Two unequal rooms joined by one door

The hard box 0 < x < 16, 0 < y < 7 has a thin hard wall at x = 9, open for 1 < y < 5. Bound the lowest levels of the continuum −∇².

Bounds, including those on the lowest level's shift, are rounded outwards (lower ones down, upper ones up). Gaps, percentages and the shift come from the printed numbers.

Without the wall, the first levels are 305π²/12544 = 0.2400 and 113π²/3136 = 0.3556. With the door shut, the first is 130π²/3969 = 0.32327. At energy E, the mode sin qy with q = mπ/7 has κ = √(q² − E), and with unit value at the wall and zero at both ends, its slope drops there by D = κ(coth 9κ + coth 7κ).

Weinstein's method lowers the levels by relaxing ψ = 0 on the wall to the single condition ∫gψ dy = 0. Take g = 1 on (0, 0.75), 8 on (0.75, 1), 12 on (5, 5.25) and 2 on (5.25, 7), so that G = ∫g sin qy dy = [1 + 7 cos(3q/4) − 8 cos(q) + 12 cos(5q) − 10 cos(21q/4) − 2 cos(7q)]/q. At E = 0.281:

m | κ | D | G | G²/D ≤
1 | 0.2821i | −0.5305 | 4.431 | −37.00
2 | 0.7243 | 1.449 | −3.549 | 8.70
3 | 1.2377 | 2.475 | 6.450 | 16.81
4 | 1.715 | 3.430 | 0.850 | 0.22
5 | 2.1805 | 4.361 | 1.249 | 0.36
6 | 2.640 | 5.280 | 3.956 | 2.97
7 | 3.0965 | 6.193 | 0.357 | 0.03
8 | 3.551 | 7.102 | −0.729 | 0.08
9 | 4.0043 | 8.009 | 2.667 | 0.89
10 | 4.4566 | 8.913 | −3.756 | 1.59

The later terms add at most 4.53, for a total of at most −0.82. A negative total means that the constraint removes the one level below E, so λ₁ ≥ 0.281. From above, let ψ solve −∇²ψ = Eψ in each room. Across the door it is piecewise linear, with 0 at the ends and 3 at 1.5, 6 at 3 and 4 at 4.5. Its transform is F = [−6 sin(q) + 4 sin(3q/2) + 10/3 sin(3q) + 20/3 sin(9q/2) − 8 sin(5q)]/q². At E = 0.287:

m | κ | D | F | F²D ≤
1 | 0.29254i | −0.6757 | 14.359 | −139.3
2 | 0.7202 | 1.440 | 4.024 | 23.4
3 | 1.235 | 2.470 | −5.410 | 72.3
4 | 1.7134 | 3.427 | −1.1455 | 4.5
5 | 2.179 | 4.358 | −0.098 | 0.1
6 | 2.639 | 5.278 | −1.604 | 13.6
7 | 3.0956 | 6.191 | 0.270 | 0.5
8 | 3.550 | 7.100 | −0.032 | 0.1
9 | 4.0035 | 8.007 | −0.588 | 2.8
10 | 4.456 | 8.912 | 1.001 | 9.0

The later terms add at most 11.5, for a total of at most −1.5. This has the sign of ∫|∇ψ|² − Eψ², so λ₁ ≤ 0.287. With several functions of each kind the sums become matrices, whose negative eigenvalues count the levels. The first row below starts afresh, with a constant g on each piece of wall and a single hat function in each door, and later rows subdivide these, most finely near the wall's tips.

functions g, ψ | λ₁ | λ₂ | λ₃ | λ₄ | λ₁'s gap/shift | time
2, 1 | 0.273 to 0.296 | 0.3624 to 0.3715 | 0.575 to 0.606 | 0.833 to 0.858 | 58% | 0.1 s
7, 5 | 0.2823 to 0.2857 | 0.3654 to 0.3668 | 0.5855 to 0.5901 | 0.8400 to 0.8442 | 8.6% | 0.1 s
13, 11 | 0.28335 to 0.28412 | 0.3657 to 0.3661 | 0.5868 to 0.5880 | 0.8411 to 0.8421 | 1.9% | 0.2 s
27, 21 | 0.283653 to 0.283732 | 0.3659 to 0.3660 | 0.5872 to 0.5874 | 0.8414 to 0.8416 | 0.20% | 0.4 s

The shift of λ₁ from the shut room is 0.03953 to 0.03962, and the table divides by the first. That is 47% of what removing the wall would give, with 57% of it open.